Order of two Bloch levels at Γ in a tetragonal lattice with space group P4₂/mnm

A particle in the infinite continuum has H = −∇² + V, with

V = 0.3 C₁ + 0.6 C₂ + 0.2 C₃
C₁ = cos x cos z + cos y cos z
C₂ = sin x sin y cos z
C₃ = cos x cos 3z + cos y cos 3z

The coordinates are the phases bᵢ·r of the cell's reciprocal basis, so ∇² = ∂x² + ∂y² + 0.25∂z², with energies in units of ħ²b₁²/2m. Reciprocal vectors G = (h, j, l) have integer entries, and |G|² = h² + j² + 0.25l².

At Bloch vector k = (0, 0, 0), sector A is even under (x, y, z) → (−y + π, x + π, −z + π), and odd under (−x + π, y + π, z + π) and (x, y, −z). Sector B is even under (−y, −x, z) and (x, y, −z), and odd under (−x + π, y + π, z + π). Bound their lowest levels, E_A and E_B, and Δ = E_B − E_A.

Bounds are rounded outwards (lower ones down, upper ones up), and each term in a sum's upper bound is rounded up. Percentages and bounds on Δ come from the printed numbers.

Term by term V ≥ −(0.3×2 + 0.6×1 + 0.2×2) = −1.6, and subdividing the cell proves V ≥ v = −1.02.

Sector A has symmetrized waves of kinetic energy 0.25, 2, 2.25, …, of which four are needed.

function | kinetic energy t | mean square
f₁ = sin z | 0.25 | 1/2
f₂ = cos x sin 2z + cos y sin 2z | 2 | 1/2
f₃ = sin x sin y sin 2z | 3 | 1/8
f₄ = cos x sin 4z + cos y sin 4z | 5 | 1/2

C₁f₁ = (1/2) f₂
C₂f₁ = (1/2) f₃
C₃f₁ = −(1/2) f₂ + (1/2) f₄
Vf₁ = 0.05 f₂ + 0.3 f₃ + 0.1 f₄

So f₁ has energy θ = 0.25, and squared couplings (after normalization) w₂ = 0.05² = 0.0025, w₃ = 0.3²/4 = 0.0225 and w₄ = 0.1² = 0.01. Orthogonal to f₁, H ≥ t + v ≥ 2 − 1.02 = 0.98. By the Schur complement, any E below 0.98 with Σ w/(t + v − E) ≤ θ − E is a lower bound. At E = 0.231 the sum is 0.0025/0.749 + 0.0225/1.749 + 0.01/3.749 ≤ 0.0034 + 0.0129 + 0.0027 = 0.0190, and θ − E = 0.019, so E_A ≥ 0.231. Temple's inequality, with variance Σw = 0.035 and the second level at least 0.98, gives 0.25 − 0.035/0.73 ≥ 0.202. V averages 0 in f₃, so f₁ + u f₃ has energy (0.25 + 0.15 u + 0.75 u²)/(1 + 0.25 u²), and u = −0.11 gives E_A ≤ 0.242.

Sector B starts at t = 0.25, 1, 2, …, of which six are needed.

function | t | mean square
g₁ = cos z | 0.25 | 1/2
g₂ = cos x + cos y | 1 | 1
g₃ = sin x sin y | 2 | 1/4
g₄ = cos x cos 2z + cos y cos 2z | 2 | 1/2
g₅ = sin x sin y cos 2z | 3 | 1/8
g₆ = cos x cos 4z + cos y cos 4z | 5 | 1/2

C₁g₁ = (1/2) g₂ + (1/2) g₄
C₂g₁ = (1/2) g₃ + (1/2) g₅
C₃g₁ = (1/2) g₄ + (1/2) g₆
Vg₁ = 0.15 g₂ + 0.3 g₃ + 0.25 g₄ + 0.3 g₅ + 0.1 g₆

Here θ = 0.25, and w₂ = 0.15²×2 = 0.045, w₃ = 0.3²/2 = 0.045, w₄ = 0.25² = 0.0625, w₅ = 0.3²/4 = 0.0225 and w₆ = 0.1² = 0.01. E must stay below 1 − 1.02 = −0.02. At E = −0.17 the sum is 0.045/0.15 + 0.1075/1.15 + 0.0225/2.15 + 0.01/4.15 ≤ 0.300 + 0.094 + 0.011 + 0.003 = 0.408, and θ − E = 0.42, so E_B ≥ −0.17. Temple fails, as −0.02 ≤ θ. V averages 0 in g₂, so g₁ + u g₂ has energy (0.25 + 0.6 u + 2 u²)/(1 + 2 u²), and u = −0.19 gives E_B ≤ 0.20.

So far −0.412 ≤ Δ ≤ −0.031, which already puts B lower. Now let P project on a sector's n functions of least kinetic energy, listed above or not. Ritz's upper bound ignores the rest. Schur's lower bound keeps the couplings to them, but lowers V to −1.02 among them. Aronszajn's lowers W = V + 1.02 ≥ 0 to WP(PWP)⁻¹PW, and also bounds the second level, which Temple's inequality needs.

sector | n | Ritz (upper) | Schur | Aronszajn | Temple | (upper − best lower)/splitting | time
A | 1 | 0.250 | 0.231 | 0.231 | 0.202 | 16% | 5 ms
A | 4 | 0.249 | 0.232 | 0.233 | 0.228 | 14% | 5 ms
A | 9 | 0.238177 | 0.238128 | 0.238128 | 0.237988 | 0.043% | 5 ms
A | 20 | 0.2381416 | 0.2381338 | 0.2381339 | 0.2380960 | 0.0067% | 5 ms
A | 45 | 0.23813459 | 0.23813458 | 0.23813458 | 0.23813454 | 8.7×10⁻⁶% | 8 ms
B | 1 | 0.25 | −0.17 | −0.12 | −90.33 | 321% | 5 ms
B | 4 | 0.140 | 0.114 | 0.117 | 0.076 | 20% | 5 ms
B | 9 | 0.1269 | 0.1220 | 0.1222 | 0.1043 | 4.1% | 5 ms
B | 20 | 0.123001 | 0.122968 | 0.122968 | 0.122665 | 0.029% | 6 ms
B | 44 | 0.12297109 | 0.12297090 | 0.12297090 | 0.12296771 | 0.00016% | 9 ms

Hence −0.11516369 ≤ Δ ≤ −0.11516349, and B is lower. Among all the levels at this k (uncertified), E_A is band 3 and E_B is band 2.

First-order perturbation theory gives Δ = 0, missing the splitting. Second order gives 0.25 − 0.0025/1.75 − 0.0225/2.75 − 0.01/4.75 ≈ 0.23828 for A, which is provably too high, by about 0.13% of |Δ|. For B it gives 0.25 − 0.045/0.75 − 0.1075/1.75 − 0.0225/2.75 − 0.01/4.75 ≈ 0.11828, which is provably too low, by about 4.1% of |Δ|.

Against E_B ≈ 0.122971, at n = 9 the Ritz value, 0.126845, is 0.003874 too high and the Schur bound, 0.122084, is 0.000887 too low. The omitted part of the state has mean kinetic energy 5.2 and mean potential −0.1 (uncertified), where the bound assumes −1.02. Giving every omitted function the least of their kinetic energies, 5, makes the Schur bound 0.121778, which multiplies its error by 1.3. Using the floor −1.6 instead makes the Schur bound 0.121278, which multiplies its error by 1.9.